Saturation field of competing exchange on a six-coordinated trigonal net, J = (1, 0.5, −1)

Spins 1/2 sit on an infinite six-coordinated trigonal net. Its 3D cell has three sites (A1 to A3), and A3(0,0,1) is A3 shifted by (0,0,1) cells. Each cell's nine bonds form three symmetry classes:
class 1, J₁ = 1: A1–A2, A1–A3, A2–A3(0,0,1) (making chains)
class 2, J₂ = 0.5: A1–A1(1,1,0), A2–A2(0,1,0), A3–A3(1,0,0) (making chains)
class 3, J₃ = −1: A1–A2(1,0,−1), A1–A3(0,−1,1), A2–A3(−1,−1,0) (making chains)
H = Σ J Sᵢ·Sⱼ − h Σ Sᶻᵢ counts each bond once, with ħ = 1. Bound h*, the least h at which the fully polarized state is a ground state.

Bounds are rounded outwards (lower ones down, upper ones up), and a tiny safety margin can shift even round values. Gaps come from the printed bounds.

Let p₁, p₂, p₃ average the singlet projector Π = 1/4 − S·S by class, and n average ν = 1/2 − Sᶻ. A cell's energy exceeds the polarized state's by −3p₁ − 1.5 p₂ + 3p₃ + 3hn. Since 0 ≤ Πᵢⱼ ≤ νᵢ + νⱼ, and the antiferromagnetic couplings sum to 3 at A1, h* ≤ 3.

Give a magnon, or one flipped spin, the amplitudes u = −1, 1, 0 on A1, A2, A3, changing sign with each step along the second or third axis. A bond's Π is then (Δu)²/2, and by class Σ(Δu)² is 2 × 1² + 2² = 6, 2 × 2² = 8 and 2 × 1² = 2. So h* ≥ (6 + 0.5 × 8 − 2)/(2 × 2) = 2.

This optimized state lies below the polarized one for h under its entry, by interval arithmetic.
state | h* ≥
one magnon, with Bloch phases (120°, 120°, −33°) per cell | 2.333
A search for compact bound states of two, three or four magnons found none that beats one magnon.

Spread the coefficients of −3p₁ − 1.5 p₂ + 3p₃ + 3hn over a cluster to make an operator W, perhaps with added terms whose weights cancel over equivalent places. If W ≥ 0, then summing its symmetry copies shows that no state lies below the polarized one, so h* ≤ h. Here are six of 50 clusters tried with tuned weights, each the best trade-off of bound and simplicity in its size range, except II, picked as a weaker contrast:
I, a class-1 bond with four of its ten neighbours: A1, A2, A3(−1,−1,0), A3(0,−1,1), A2(0,−1,0), A1(−1,−1,0)
II, a class-3 bond with four of its ten neighbours: A1, A2(1,0,−1), A1(1,1,0), A2(1,1,−1), A2, A1(1,0,−1)
III, A1 with four of its six neighbours and two further sites: A1, A2, A3, A2(1,0,−1), A3(0,−1,1), A2(0,−1,0), A3(1,0,0)
IV, a pentagon with four of its 20 neighbours: A1, A2, A2(0,1,0), A3(−1,0,0), A3, A2(1,1,0), A3(−1,−1,0), A1(1,1,0), A1(−1,−1,0)
V, a class-1 bond with eight of its ten neighbours and two further sites: A1, A2, A3(−1,−1,0), A3(0,−1,1), A2(0,−1,0), A1(−1,−1,0), A3, A3(0,0,1), A1(−1,0,1), A2(1,0,−1), A3(1,0,0), A3(−1,0,1)
VI, a class-3 bond with eight of its ten neighbours and four further sites: A1, A2(1,0,−1), A3, A3(1,0,0), A1(1,1,0), A2(1,1,−1), A2, A1(1,0,−1), A1(−1,−1,0), A2(1,−1,−1), A3(1,−1,0), A3(−1,−1,0), A2(1,1,0), A1(1,1,−1)
The table has the best h at which a search by Newton's method certified each, to 0.001, with the number of free weights in brackets.
cluster | sites | equal weights | tuned weights | added pair terms | added three-site terms | gap relative to 2.333 | seconds
I | 6 | 2.635 | 2.338 (3) | 2.338 (7) | 2.338 (15) | 0.21% | 0.6
II | 6 | 3.550 | 3.001 (2) | none free | none free | 29% | 0.8
III | 7 | 2.810 | 2.338 (4) | 2.338 (8) | 2.338 (16) | 0.21% | 0.9
IV | 9 | 4.271 | 2.338 (7) | 2.338 (19) | 2.338 (36) | 0.21% | 2
V | 12 | 2.673 | 2.338 (10) | 2.338 (32) | not run | 0.21% | 2
VI | 14 | 3.915 | 2.338 (13) | 2.334 (53) | not run | 0.043% | 20

At h = 2.34, number the sites of I from 1 to 6 and share out these weights evenly:
Π, class 1, total −3: −1.5 over 1–2; −1.5 over 3–6, 4–5
Π, class 2, total −1.5: −1.5 over 1–6, 2–5
Π, class 3, total 3: 3 over 1–4, 2–3
ν, total 7.02: 3.5 over 1, 2; 1.1 over 3, 4; 2.42 over 5, 6
With 1 to 6 flipped spins, W's lowest levels are 0.00035, 0.13, 0.52, 2.0, 3.9, 7.0. Interval Cholesky factorization proves W ≥ 0.00034 outside the polarized state, where it vanishes, so h* ≤ 2.34. The table's 2.338 comes from a separate certificate at that h, with the weights tuned to seven decimals.

The best upper bound is the table's entry for VI with added pair terms, whose certificate isn't printed. So 2.333 ≤ h* ≤ 2.334. The two sides are only 0.001 apart.